Two bosons and an impurity in a one-dimensional trap

Two identical bosons A of mass 3 and an atom B of mass 4 move on a continuous line, each in a harmonic trap with ħ = ω = 1. Pairs repel by gδ(x − x′), with g(AA) = 10 and g(AB) = 5. E is the lowest level of odd parity of the internal motion, without the centre of mass's ½.

Bounds are rounded outwards (lower ones down, upper ones up). Gaps come from the printed numbers.

In mass-scaled coordinates this is a plane oscillator, where a pair of reduced mass μ makes a δ line of strength γ = g√μ: 10√(3/2) = 12.247 for AA and 5√(12/7) = 6.5465 for AB. Each ordering fills a wedge of angle φ, with cos²φ = (3/2) × (12/7)/3² = 2/7 (57.69°) for AAB and cos²φ = (12/7) × (12/7)/4² = 9/49 (64.62°) for ABA. Free levels are 2, 4, 4, 6, 6, 6, 8, 8, …, and hard cores on all three pairs give 1 + 180°/57.69° in AAB, so 2 ≤ E ≤ 4.121.

In the free state with (1, 0) quanta along and across AA, √π V = 12.247 + 2 × 6.5465 × 2/7 ≈ 15.988, so first order estimates 2 + 15.988/√π = 11.020, beyond even the hard-core value.

Weinstein weakens each line by letting it act on only n Hermite modes. With G their free resolvent, each negative eigenvalue of 1/γ + G(ε) is a level lifted above ε. Take ε = 3.5 and the mode x exp(−x²/2), which leaves 2 for the motion across. On one line G = Γ(−0.75)/2Γ(−0.25) = 0.4931. Between lines whose directions differ by θ, √π G = Σⱼ C(2j, j) 4⁻ʲ cos²ʲ⁻¹θ (cos²θ − 2j sin²θ)/(2j + 2 − ε):
AA and AB, θ = 57.69°: √(2/7) × [−1/1.5 − (4/7)/0.5 − (27/98)/2.5 − (5/49)/4.5 − (95/2744)/6.5 + …], so the whole series gives G = −0.5879
AB and the other AB, θ = 180° − 64.62°: −√(9/49) × [−1/1.5 − (71/98)/0.5 − (4077/19208)/2.5 − 0.0497/4.5 − 0.0108/6.5 + …], so G = 0.5352.
On AA and the normalized sum of the AB modes (whose coupling to AA gains √2), 1/γ + G = [[0.0816 + 0.4931, −0.8314], [−0.8314, 0.1528 + 0.4931 + 0.5352]], with eigenvalues −0.0071 and 1.76. Of one free level under 3.5, none can stay, so E ≥ 3.5. At 3.55, [[0.652, −0.878], [−0.878, 1.293]] lifts zero of one, too few.

Rayleigh–Ritz with polynomials in each wedge's polar coordinates gives upper bounds. Gaps are relative to the shift from 2, about 1.82.
n | trial functions | lower | upper | gap | time
1 | hard cores | 3.50 | 4.13 | 35% | 50 ms
2 | 12 | 3.804 | 3.883 | 4.3% | 50 ms
4 | 40 | 3.81635 | 3.81725 | 0.049% | 50 ms
8 | 84 | 3.817147 | 3.817239 | 0.0051% | 80 ms
16 | 180 | 3.817227 | 3.817239 | 0.00066% | 0.14 s
32 | 288 | 3.8172367 | 3.8172384 | 9.3×10⁻⁵% | 0.32 s
So 3.8172367 ≤ E ≤ 3.8172384. Eight modes give 2.453 without AA (whose trial ⟨V⟩ is 0.147) and 2.910 without AB (whose trial ⟨V⟩ is 0.136).

The same methods enclose the other low levels of this symmetry.
level | free | bounds (lower at n = 8) | all cores hard
second | 4 | [5.76141, 5.76186] | 3 + 180°/57.69° ≈ 6.120 in AAB
third | 4 | [6.184109, 6.184113] | 1 + 360°/64.62° ≈ 6.571 in ABA
fourth | 6 | [6.931209, 6.931211] | 1 + 360°/57.69° ≈ 7.240 in AAB
fifth | 6 | [7.7135, 7.7150] | 5 + 180°/57.69° ≈ 8.120 in AAB
sixth | 6 | [8.141882, 8.141908] | 3 + 360°/64.62° ≈ 8.571 in ABA

Scaling all couplings:
g(AA), g(AB) | lower at n = 16 | upper
1, 0.5 | 2.6732515 | 2.6732540
5, 2.5 | 3.559647 | 3.559660
20, 10 | 3.9643610 | 3.9643704
100, 50 | 4.0885590 | 4.0885660